Be₃He¹³⁺ as a long rectangle: a two-sided bound from Temple's inequality, with the next level bounded by Sturmians

An electron moves around these fixed nuclei, with positions (x, y, z) in bohr:
  1: charge 2 at (0.358, 0.179, 0)
  2: charge 4 at (0.358, −0.101, 0)
  3: charge 4 at (−0.202, 0.179, 0)
  4: charge 4 at (−0.202, −0.101, 0)
E is the ground-state energy. In atomic units, without the constant repulsion between the nuclei, H = −∇²/2 + V, where V is the sum over the nuclei of −(charge)/(distance from the nucleus). Write Δ for ∇².
A variational calculation with many Gaussians gives E ≈ −33.641 (computed). It guides the search, but the proof does not rely on it. The task is to bound E from both sides, without a basis set. Proved bounds are rounded outwards at each step, and the window comes from the printed bounds.

Let E₁ be the next level among states that are even in z, as the lowest one is. On these states (H − E)(H − E₁) ≥ 0, as no level lies between. For a trial state with mean ⟨H⟩ < E₁ and variance σ² = ⟨H²⟩ − ⟨H⟩², that gives
  ⟨H⟩ − σ²/(E₁ − ⟨H⟩) ≤ E ≤ ⟨H⟩ (Temple's inequality).
E₁ may be replaced by a proved lower bound that is still above ⟨H⟩, but not by a variational estimate, which is too high. So first bound E₁ from below.

Let T = (k² − ∇²)/2. By the Birman–Schwinger principle, H has as many levels below −k²/2 as −kT⁻¹V has eigenvalues above k. For one nucleus of charge Z, that operator's eigenvalues are Z/n, and its eigenfunctions are the Sturmians of shell n, which are hydrogen-like orbitals that all have the exponent k. Keep the shells n ≤ N on each nucleus, and raise its other eigenvalues to Z/(N + 1). In the inner product ⟨f|T|g⟩, that gives
  −kT⁻¹V ≤ C + F,
where the number C is the sum of Z/(N + 1) over the nuclei, and F is the sum of Z(1/n − 1/(N + 1)) times the projection on each shell that is kept. F has finite rank, so its eigenvalues are those of a small matrix of the Sturmians' overlaps. These are polynomials times exponentials, such as (1 + kR) exp(−kR) for two 1s Sturmians a distance R apart. If C plus F's second largest eigenvalue on these states is at most k, then E₁ ≥ −k²/2. Here are the smallest such k, rounded up, as shells are added:
  N | size of the matrix | C | k | F's two largest eigenvalues | −k²/2, rounded down
  1 | 4 | 7.000 | 9.12 | 2.575, 2.113 | −41.6
  2 | 16 | 4.667 | 7.73 | 4.127, 3.058 | −29.9
  3 | 40 | 3.500 | 7.33 | 5.215, 3.829 | −26.9
At k = 7.33, the condition was verified in interval arithmetic, which proves E₁ ≥ −26.9.

Terms that are alike share a coefficient, and are written as sums:
  Σ is over all the nuclei
  Σ_C is over nucleus 3
  Σ_K is over the pair (1, 2), 0.28 apart
  Σ_L is over the pair (3, 4), 0.28 apart
  Σ_M is over the pair (1, 3), 0.56 apart
  Σ_N is over the pair (2, 4), 0.56 apart
  Σ_O is over the pair (1, 4), 0.63 apart
  Σ_P is over the pair (2, 3), 0.63 apart
Inside a sum, a is the electron's distance from the first nucleus and b from the second. So |∇a| = 1 and Δa = 2/a, and c = ∇a·∇b is the cosine of the angle between the directions to the two nuclei. Also r² = x² + y² + z².

Now take ψ = P, with P a combination of Slater-like functions, so that Hψ = VP − ΔP/2. The variance is the mean square of Hψ/ψ − ⟨H⟩, the deviation of the local energy. The tables of regions show where that is large, but do not steer the search. Each round scans a fixed list of functions, with exponents and constants sized from the variational calculation, skipping any that are nearly combinations of those in use. Of the candidates that do not raise ⟨H⟩ too far, it keeps the one that gives the least σ². The others shown are sampled afterwards, favouring a low σ² or ⟨H⟩ but leaving out near-ties with the one kept. These rounds are only computed, and the last state is then treated rigorously.

Using the computed E, draw an exponent at random near 0.9√(−2E), and round it. Start with equal orbitals on all the nuclei, P = Σ(exp(−7.8a)).
Then ⟨H⟩ ≈ −29.61 and σ² ≈ 560. Temple's correction is about 560/2.7 ≈ 210.

Round 1. The variance comes from these regions:
  region | probability | share of σ² | mean deviation there
  within 0.1 of nucleus 1 | 5% | 47% | 50
  within 0.1 of nucleus 2 | 4% | 14% | 24
  within 0.1 of nucleus 3 | 5% | 13% | 21
  within 0.1 of nucleus 4 | 4% | 13% | 20
  in between | 81% | 13% | −6
  over 0.5 from every nucleus | 1% | under 0.5% | −7
Some of the candidates have these Laplacians:
  f = Σ_P(exp(−7.5a − 7.5b)), Δf = Σ_P((−15/a − 15/b + 112.5(1 + c)) exp(−7.5a − 7.5b)).
  f = Σ_P((a + b) exp(−3.9a − 3.9b)), Δf = Σ_P((2/a − 7.8(a + b)/a + 2/b − 7.8(a + b)/b − 15.6(1 + c) + 30.42(1 + c)(a + b)) exp(−3.9a − 3.9b)).
  f = exp(−7.8√(0.2 + r²)), Δf = (60.84r²/(0.2 + r²) + 7.8r²/((0.2 + r²)√(0.2 + r²)) − 23.4/√(0.2 + r²)) exp(−7.8√(0.2 + r²)).
  f = Σ_P((a + b)² exp(−3.9a − 3.9b)), Δf = Σ_P((4(a + b)/a − 7.8(a + b)²/a + 4(a + b)/b − 7.8(a + b)²/b + 4(1 + c) − 31.2(1 + c)(a + b) + 30.42(1 + c)(a + b)²) exp(−3.9a − 3.9b)).
  f = Σ_O((a² − b²) exp(−15a)), Δf = Σ_O((−90a + 30b²/a + 225a² − 225b² + 60bc) exp(−15a)).
  f = Σ_O(a² exp(−7.8b)), Δf = Σ_O((6 − 15.6a²/b + 60.84a² − 31.2ac) exp(−7.8b)).
With the coefficients that minimize σ² for each of the 90 candidates, the results include:
  function | its coefficient | ⟨H⟩ | σ²
  Σ_P(exp(−7.5a − 7.5b)) | 69 | −30.26 | 419
  Σ_P((a + b) exp(−3.9a − 3.9b)) | 33 | −32.27 | 25.0
  exp(−7.8√(0.2 + r²)) | 50 | −32.65 | 46.3
  Σ_P((a + b)² exp(−3.9a − 3.9b)) | 29 | −31.11 | 53.3
  Σ_O((a² − b²) exp(−15a)) | 1.3 | −30.69 | 329
  Σ_O(a² exp(−7.8b)) | 2.0 | −29.70 | 530
Keep Σ_P((a + b) exp(−3.9a − 3.9b)). Rounded, P = Σ(exp(−7.8a)) + 30 Σ_P((a + b) exp(−3.9a − 3.9b)).
Then ⟨H⟩ ≈ −32.3 and σ² ≈ 25. Temple's correction is about 25/5.4 ≈ 4.6.

Round 2. The variance comes from these regions:
  region | probability | share of σ² | mean deviation there
  within 0.1 of nucleus 1 | 2% | 25% | 11
  within 0.1 of nucleus 2 | 2% | 1% | −0.4
  within 0.1 of nucleus 3 | 2% | 2% | −4
  within 0.1 of nucleus 4 | 2% | 19% | −17
  in between | 88% | 51% | 0.1
  over 0.5 from every nucleus | 4% | 2% | 3.7
Some of the candidates have these Laplacians:
  f = Σ_L(exp(−3.9a − 7.8b)), Δf = Σ_L((−7.8/a − 15.6/b + 15.21(5 + 4c)) exp(−3.9a − 7.8b)).
  f = Σ_L(exp(−3.9a − 3.9b)), Δf = Σ_L((−7.8/a − 7.8/b + 30.42(1 + c)) exp(−3.9a − 3.9b)).
  f = r² exp(−7.8√(0.2 + r²)), Δf = (6 + 60.84r⁴/(0.2 + r²) + 7.8r⁴/((0.2 + r²)√(0.2 + r²)) − 54.6r²/√(0.2 + r²)) exp(−7.8√(0.2 + r²)).
  f = Σ_M((a² − b²) exp(−20a)), Δf = Σ_M((−120a + 40b²/a + 400a² − 400b² + 80bc) exp(−20a)).
  f = Σ_M((b − a) exp(−7.8b)), Δf = Σ_M((−2/a + 2/b − 15.6(b − a)/b + 15.6(c − 1) + 60.84(b − a)) exp(−7.8b)).
With the coefficients that minimize σ² for each of the 89 candidates, the results include:
  function | its coefficient | ⟨H⟩ | σ²
  Σ_L(exp(−3.9a − 7.8b)) | 3.5 | −32.65 | 17.0
  Σ_L(exp(−3.9a − 3.9b)) | 9.0 | −33.41 | 9.51
  r² exp(−7.8√(0.2 + r²)) | −63 | −32.37 | 23.1
  Σ_M((a² − b²) exp(−20a)) | 0.89 | −32.38 | 19.1
  Σ_M((b − a) exp(−7.8b)) | no gain (meaning under about 1%)
Keep Σ_L(exp(−3.9a − 3.9b)). Rounded, P = Σ(exp(−7.8a)) + 34 Σ_P((a + b) exp(−3.9a − 3.9b)) + 9 Σ_L(exp(−3.9a − 3.9b)).
Then ⟨H⟩ ≈ −33.4 and σ² ≈ 9.5. Temple's correction is about 9.5/6.5 ≈ 1.5.

Round 3. The variance comes from these regions:
  region | probability | share of σ² | mean deviation there
  within 0.1 of nucleus 1 | 1% | 19% | 8
  within 0.1 of nucleus 2 | 1% | 2% | −2.9
  within 0.1 of nucleus 3 | 4% | 5% | 0.9
  within 0.1 of nucleus 4 | 4% | 18% | −5
  in between | 87% | 53% | within ±0.05
  over 0.5 from every nucleus | 3% | 3% | 3.2
Some of the candidates have these Laplacians:
  f = Σ_N(exp(−3.9a − 3.9b)/(a + b)), Δf = Σ_N((−7.8/(a(a + b)) − 7.8/(b(a + b)) + 30.42(1 + c)/(a + b) − 2/(a(a + b)²) − 2/(b(a + b)²) + 15.6(1 + c)/(a + b)² + 4(1 + c)/(a + b)³) exp(−3.9a − 3.9b)).
  f = Σ_N(exp(−7.8a)/(1 + b)), Δf = Σ_N((−15.6/(a(1 + b)) + 60.84/(1 + b) − 2/(b(1 + b)²) + 15.6c/(1 + b)² + 2/(1 + b)³) exp(−7.8a)).
  f = Σ_L(a exp(−7.8b)), Δf = Σ_L((2/a − 15.6a/b + 60.84a − 15.6c) exp(−7.8b)).
  f = Σ_C(exp(−15a)), Δf = Σ_C((225 − 30/a) exp(−15a)).
With the coefficients that minimize σ² for each of the 88 candidates, the results include:
  function | its coefficient | ⟨H⟩ | σ²
  Σ_N(exp(−3.9a − 3.9b)/(a + b)) | 3.1 | −33.48 | 6.63
  Σ_P(exp(−7.5a − 7.5b)) | 21 | −33.42 | 8.87
  Σ_N(exp(−7.8a)/(1 + b)) | 0.53 | −33.40 | 9.19
  Σ_L(a exp(−7.8b)) | 4.6 | −33.52 | 5.74
  Σ_C(exp(−15a)) | no gain
  Σ_O((a² − b²) exp(−15a)) | 0.87 | −33.39 | 6.73
Keep Σ_L(a exp(−7.8b)). Rounded, P = Σ(exp(−7.8a)) + 40 Σ_P((a + b) exp(−3.9a − 3.9b)) + 13 Σ_L(exp(−3.9a − 3.9b)) + 5 Σ_L(a exp(−7.8b)).
Then ⟨H⟩ ≈ −33.54 and σ² ≈ 5.9. Temple's correction is about 5.9/6.6 ≈ 0.89.

Round 4. The variance comes from these regions:
  region | probability | share of σ² | mean deviation there
  within 0.1 of nucleus 1 | 1% | 11% | 4
  within 0.1 of nucleus 2 | 1% | 7% | −5
  within 0.1 of nucleus 3 | 4% | 11% | −0.8
  within 0.1 of nucleus 4 | 4% | 12% | 0.6
  in between | 87% | 54% | −0.1
  over 0.5 from every nucleus | 3% | 5% | 3.1
Some of the candidates have these Laplacians:
  f = Σ_O((a + b)² exp(−3.9a − 3.9b)), Δf = Σ_O((4(a + b)/a − 7.8(a + b)²/a + 4(a + b)/b − 7.8(a + b)²/b + 4(1 + c) − 31.2(1 + c)(a + b) + 30.42(1 + c)(a + b)²) exp(−3.9a − 3.9b)).
  f = Σ_O(ab exp(−7.5a − 7.5b)), Δf = Σ_O((2a/b + 2b/a − 15a(2 + c) − 15b(2 + c) + 2c + 112.5ab(1 + c)) exp(−7.5a − 7.5b)).
  f = Σ_K(exp(−7.5a − 7.5b)), Δf = Σ_K((−15/a − 15/b + 112.5(1 + c)) exp(−7.5a − 7.5b)).
  f = Σ_M(exp(−3.9a − 7.8b)), Δf = Σ_M((−7.8/a − 15.6/b + 15.21(5 + 4c)) exp(−3.9a − 7.8b)).
  f = Σ_N(exp(−6.24a − 1.56b)), Δf = Σ_N((−12.48/a − 3.12/b + 2.4336(17 + 8c)) exp(−6.24a − 1.56b)).
With the coefficients that minimize σ² for each of the 87 candidates, the results include:
  function | its coefficient | ⟨H⟩ | σ²
  Σ_O((a + b)² exp(−3.9a − 3.9b)) | −20 | −33.58 | 3.77
  Σ_P((a + b)² exp(−3.9a − 3.9b)) | −24 | −33.58 | 3.58
  Σ_O(ab exp(−7.5a − 7.5b)) | 590 | −33.58 | 3.48
  Σ_K(exp(−7.5a − 7.5b)) | 0.89 | −33.53 | 5.66
  Σ_M(exp(−3.9a − 7.8b)) | 5.0 | −33.54 | 5.18
  Σ_N(exp(−6.24a − 1.56b)) | 2.4 | −33.52 | 4.87
Keep Σ_O(ab exp(−7.5a − 7.5b)). Rounded, P = Σ(exp(−7.8a)) + 24 Σ_P((a + b) exp(−3.9a − 3.9b)) + 9 Σ_L(exp(−3.9a − 3.9b)) + 4 Σ_L(a exp(−7.8b)) + 600 Σ_O(ab exp(−7.5a − 7.5b)).
Then ⟨H⟩ ≈ −33.57 and σ² ≈ 3.5. Temple's correction is about 3.5/6.7 ≈ 0.52.

Round 5. The variance comes from these regions:
  region | probability | share of σ² | mean deviation there
  within 0.1 of nucleus 1 | 1% | 12% | 4
  within 0.1 of nucleus 2 | 1% | 7% | −4
  within 0.1 of nucleus 3 | 4% | 11% | −1.0
  within 0.1 of nucleus 4 | 5% | 11% | within ±0.05
  in between | 87% | 56% | within ±0.05
  over 0.5 from every nucleus | 2% | 3% | 1.9
Some of the candidates have these Laplacians:
  f = x² exp(−15√(0.05 + r²)), Δf = (2 + 225r²x²/(0.05 + r²) + 15r²x²/((0.05 + r²)√(0.05 + r²)) − 105x²/√(0.05 + r²)) exp(−15√(0.05 + r²)).
  f = z² exp(−7.8√(0.05 + r²))/(0.05 + r²), Δf = (2/(0.05 + r²) − 54.6z²/((0.05 + r²)√(0.05 + r²)) − 14z²/(0.05 + r²)² + 60.84r²z²/(0.05 + r²)² + 39r²z²/((0.05 + r²)²√(0.05 + r²)) + 8r²z²/(0.05 + r²)³) exp(−7.8√(0.05 + r²)).
With the coefficients that minimize σ² for each of the 86 candidates, the results include:
  function | its coefficient | ⟨H⟩ | σ²
  x² exp(−15√(0.05 + r²)) | no gain
  z² exp(−7.8√(0.05 + r²))/(0.05 + r²) | −0.74 | −33.575 | 3.43
  Σ_N(exp(−3.9a − 3.9b)/(a + b)) | 1.5 | −33.584 | 2.83
  Σ_O((a + b)² exp(−3.9a − 3.9b)) | −11 | −33.597 | 2.67
Keep Σ_O((a + b)² exp(−3.9a − 3.9b)). Rounded, P = Σ(exp(−7.8a)) + 40 Σ_P((a + b) exp(−3.9a − 3.9b)) + 10 Σ_L(exp(−3.9a − 3.9b)) + 5 Σ_L(a exp(−7.8b)) + 500 Σ_O(ab exp(−7.5a − 7.5b)) − 11 Σ_O((a + b)² exp(−3.9a − 3.9b)).
Then ⟨H⟩ ≈ −33.59 and σ² ≈ 2.7. Temple's correction is about 2.7/6.7 ≈ 0.40.

Round 6. The variance comes from these regions:
  region | probability | share of σ² | mean deviation there
  within 0.1 of nucleus 1 | 1% | 6% | 1
  within 0.1 of nucleus 2 | 1% | 5% | −2.6
  within 0.1 of nucleus 3 | 4% | 12% | −0.5
  within 0.1 of nucleus 4 | 4% | 17% | −0.2
  in between | 88% | 60% | 0.1
  over 0.5 from every nucleus | 2% | under 0.5% | 0.1
Some of the candidates have these Laplacians:
  f = Σ_O((b² − a²) exp(−20b)), Δf = Σ_O((40a²/b − 120b − 400a² + 80ac + 400b²) exp(−20b)).
  f = exp(−15√(0.05 + r²)), Δf = (225r²/(0.05 + r²) + 15r²/((0.05 + r²)√(0.05 + r²)) − 45/√(0.05 + r²)) exp(−15√(0.05 + r²)).
  f = Σ_O(a exp(−7.8b)), Δf = Σ_O((2/a − 15.6a/b + 60.84a − 15.6c) exp(−7.8b)).
  f = x exp(−7.8√(0.2 + r²))/(0.2 + r²), Δf = (−39x/((0.2 + r²)√(0.2 + r²)) − 10x/(0.2 + r²)² + 60.84r²x/(0.2 + r²)² + 39r²x/((0.2 + r²)²√(0.2 + r²)) + 8r²x/(0.2 + r²)³) exp(−7.8√(0.2 + r²)).
  f = Σ_P(b² exp(−7.8a)), Δf = Σ_P((6 − 15.6b²/a + 60.84b² − 31.2bc) exp(−7.8a)).
  f = Σ_K(ab exp(−7.5a − 7.5b)), Δf = Σ_K((2a/b + 2b/a − 15a(2 + c) − 15b(2 + c) + 2c + 112.5ab(1 + c)) exp(−7.5a − 7.5b)).
  f = Σ_L((a + b)² exp(−3.9a − 3.9b)), Δf = Σ_L((4(a + b)/a − 7.8(a + b)²/a + 4(a + b)/b − 7.8(a + b)²/b + 4(1 + c) − 31.2(1 + c)(a + b) + 30.42(1 + c)(a + b)²) exp(−3.9a − 3.9b)).
With the coefficients that minimize σ² for each of the 85 candidates, the results include:
  function | its coefficient | ⟨H⟩ | σ²
  Σ_O((b² − a²) exp(−20b)) | 0.81 | −33.617 | 2.06
  exp(−15√(0.05 + r²)) | no gain
  Σ_O(a exp(−7.8b)) | −2.4 | −33.621 | 2.10
  x exp(−7.8√(0.2 + r²))/(0.2 + r²) | −12 | −33.621 | 1.98
  Σ_P(b² exp(−7.8a)) | 0.33 | −33.596 | 2.62
  Σ_K(ab exp(−7.5a − 7.5b)) | no gain
  Σ_L((a + b)² exp(−3.9a − 3.9b)) | 3.4 | −33.613 | 2.40
Keep x exp(−7.8√(0.2 + r²))/(0.2 + r²). Rounded, P = Σ(exp(−7.8a)) + 40 Σ_P((a + b) exp(−3.9a − 3.9b)) + 9 Σ_L(exp(−3.9a − 3.9b)) + 5 Σ_L(a exp(−7.8b)) + 500 Σ_O(ab exp(−7.5a − 7.5b)) − 13 Σ_O((a + b)² exp(−3.9a − 3.9b)) − 10x exp(−7.8√(0.2 + r²))/(0.2 + r²).
Then ⟨H⟩ ≈ −33.62 and σ² ≈ 2.0. Temple's correction is about 2.0/6.7 ≈ 0.30.
One more round still finds a gain, but only six rounds were planned, so stop here.

For the last state kept, integration with interval arithmetic on boxes, with separate bounds at the nuclei and far away, gives −33.633 ≤ ⟨H⟩ ≤ −33.603 and σ² ≤ 2.05. Temple's correction is at most 2.05/6.70 ≤ 0.306, which proves −33.939 ≤ E ≤ −33.603, a window of 0.34.